Ground-state bootstrap of a pair of double wells

On the whole of ℝ², with ħ = 1, H = ½(p_x² + p_y²) + V and
  V = −0.5(x² + y²) + 0.25(x⁴ + y⁴) − 0.5xy.
Bound the ground energy E₀ on both sides.

Bounds, including derived ones, are rounded outwards (lower ones down, upper ones up). Widths, growth factors and percentages come from the printed numbers, and keep two significant digits.

Expanded, V = 0.25x⁴ + 0.25y⁴ − 0.5x² − 0.5xy − 0.5y². The ground state is invariant under (x, y) → (−x, −y) and (x, y) → (y, x). The partial derivatives of V are
  V_x = x³ − x − 0.5y
  V_y = y³ − 0.5x − y
Stationarity, ⟨[H, O]⟩ = 0, gives
  O = xp_x: ⟨p_x²⟩ = ⟨x⁴⟩ − ⟨x²⟩ − 0.5⟨xy⟩
So E₀ = ⟨ε⟩, with ε = 0.75x⁴ + 0.75y⁴ − x² − xy − y².

Every state has ⟨O†O⟩ ≥ 0, and the ground state also has ⟨O†[H, O]⟩ ≥ 0, as O cannot lower its energy. For O = ∂_x + W, with a polynomial W, these are ⟨P⟩ ≥ 0 and ⟨N⟩ ≥ 0, where
  P = xV_x + W² − W_x, N = ½V_xx − 2WV_x + 0.5|∇W|², and likewise in the other variables.

From below:
  O = ∂_x + 0.6x − 0.4y: P₁ = x⁴ − 0.64x² − 0.98xy + 0.16y² − 0.6
  O = ∂_y − 0.4x + 0.6y: P₂ = y⁴ + 0.16x² − 0.98xy − 0.64y² − 0.6
  ε − 0.5P₁ − 0.5P₂ = 0.25x⁴ + 0.25y⁴ − 0.76x² − 0.02xy − 0.76y² + 0.6
This equals −0.62 + Σ vᵀGv, where the positive pivots of G's Gaussian elimination show that it is a sum of squares:
  v = (y², x², 1), G = [0.25, 0, −0.386; 0, 0.25, −0.386; −0.386, −0.386, 1.22], pivots ≈ 0.25, 0.25, 0.028
  v = (y, x), G = [0.012, −0.01; −0.01, 0.012], pivots ≈ 0.012, 0.0037
Hence E₀ ≥ −0.62.

From above:
  O = ∂_x + 1.4x − 0.2y: N₃ = −2.8x⁴ + 0.4x³y + 4.3x² + xy − 0.2y² + 0.5
  O = ∂_y − 0.2x + 1.4y: N₄ = 0.4xy³ − 2.8y⁴ − 0.2x² + xy + 4.3y² + 0.5
  −ε − 0.32N₃ − 0.32N₄ = 0.146x⁴ − 0.128x³y − 0.128xy³ + 0.146y⁴ − 0.312x² + 0.36xy − 0.312y² − 0.32
This equals −0.82 + vᵀGv:
  v = (y², xy, x², 1), G = [0.146, −0.064, −0.04, −0.156; −0.064, 0.08, −0.064, 0.18; −0.04, −0.064, 0.146, −0.156; −0.156, 0.18, −0.156, 0.5], pivots ≈ 0.15, 0.052, 0.0071, 0.015
Hence E₀ ≤ 0.82.

Give weight 1 to x and y and weight 2 to each momentum. Both conditions, for all O up to a total weight, and stationarity, for products of two such O, form a semidefinite program in the moments. Its least and greatest ⟨H⟩ bound E₀, and its duals are checked exactly. The width between the bounds is relative to the zero-point energy, E₀ − min V ≈ 1.34.

constraints | free moments | lower | upper | width | seconds
⟨V⟩ with position moments only | 5 | −1.1251 | none | — | 0.02
weight 2, without ⟨O†[H, O]⟩ ≥ 0 | 5 | −0.58 | none | — | 0.02
weight 2 (8 operators) | 5 | −0.58 | 0.76 | 1.0 | 0.04
weight 3 (16 operators) | 10 | 0.185 | 0.41 | 0.17 | 0.05
weight 4 (30 operators) | 16 | 0.21248 | 0.257 | 0.033 | 0.1
weight 5 (50 operators) | 25 | 0.2128671 | 0.21316 | 2.2×10⁻⁴ | 0.2
weight 6 (80 operators) | 35 | 0.21287095 | 0.2128729 | 1.5×10⁻⁶ | 0.6
weight 7 (120 operators) | 49 | 0.21287101 | 0.21287103 | 1.5×10⁻⁸ | 2

Trial states give E₀ ≤ 0.295 (Hartree product) and E₀ ≤ 0.21287103 (44 oscillator states a variable). The bootstrap's upper bound passes the first at weight 4.

With constraints left out at weight 5, each bound's distance from the opposite end of the best interval, [0.21287101, 0.21287103], grows by the factor in brackets:

restriction | lower | upper
momenta appear in no product | 0.177 (×9100) | 0.51 (×1000)
no product of two momenta | 0.21241 (×120) | 0.244 (×110)
no O above weight 2 mixes variables | 0.2112 (×430) | 0.237 (×83)
⟨O†[H, O]⟩ ≥ 0 only to weight 4, stationarity kept | 0.21248 (×99) | 0.257 (×150)
⟨O†O⟩ only to weight 4 | 0.212824 (×12) | 0.2217 (×31)

The same constraints bound other means. The further columns are uncertified.

mean of | certified at weight 5 | a loose optimum at weight 2, without ⟨O†[H, O]⟩ ≥ 0 | Hartree product state
x² | [0.79049, 0.79074] | 1.54 | 0.67
xy | [0.34975, 0.35012] | 1.05 | 0 within 10⁻⁴
x⁴ | [1.42909, 1.42980] | 2.36 | 1.09
p_x² | [0.46371, 0.46403] | 0.30 | 0.42

O = x + y − 0.06x³ − 0.05x²y − 0.05xy² − 0.06y³ has zero mean, ⟨O[H, O]⟩ ≤ 0.6629 and ⟨O²⟩ ≥ 1.6177, so E₁ − E₀ ≤ 0.410 (diagonalization gives 0.405). A Gaussian with variances 0.58 and 0.58 gives E₀ ≤ 0.356, above the best upper bound by 11% of the zero-point energy. The harmonic approximation min V + ½Σω, with min V ≈ −1.125 and ω ≈ 1.73, 2, gives 0.74, which is provably too high.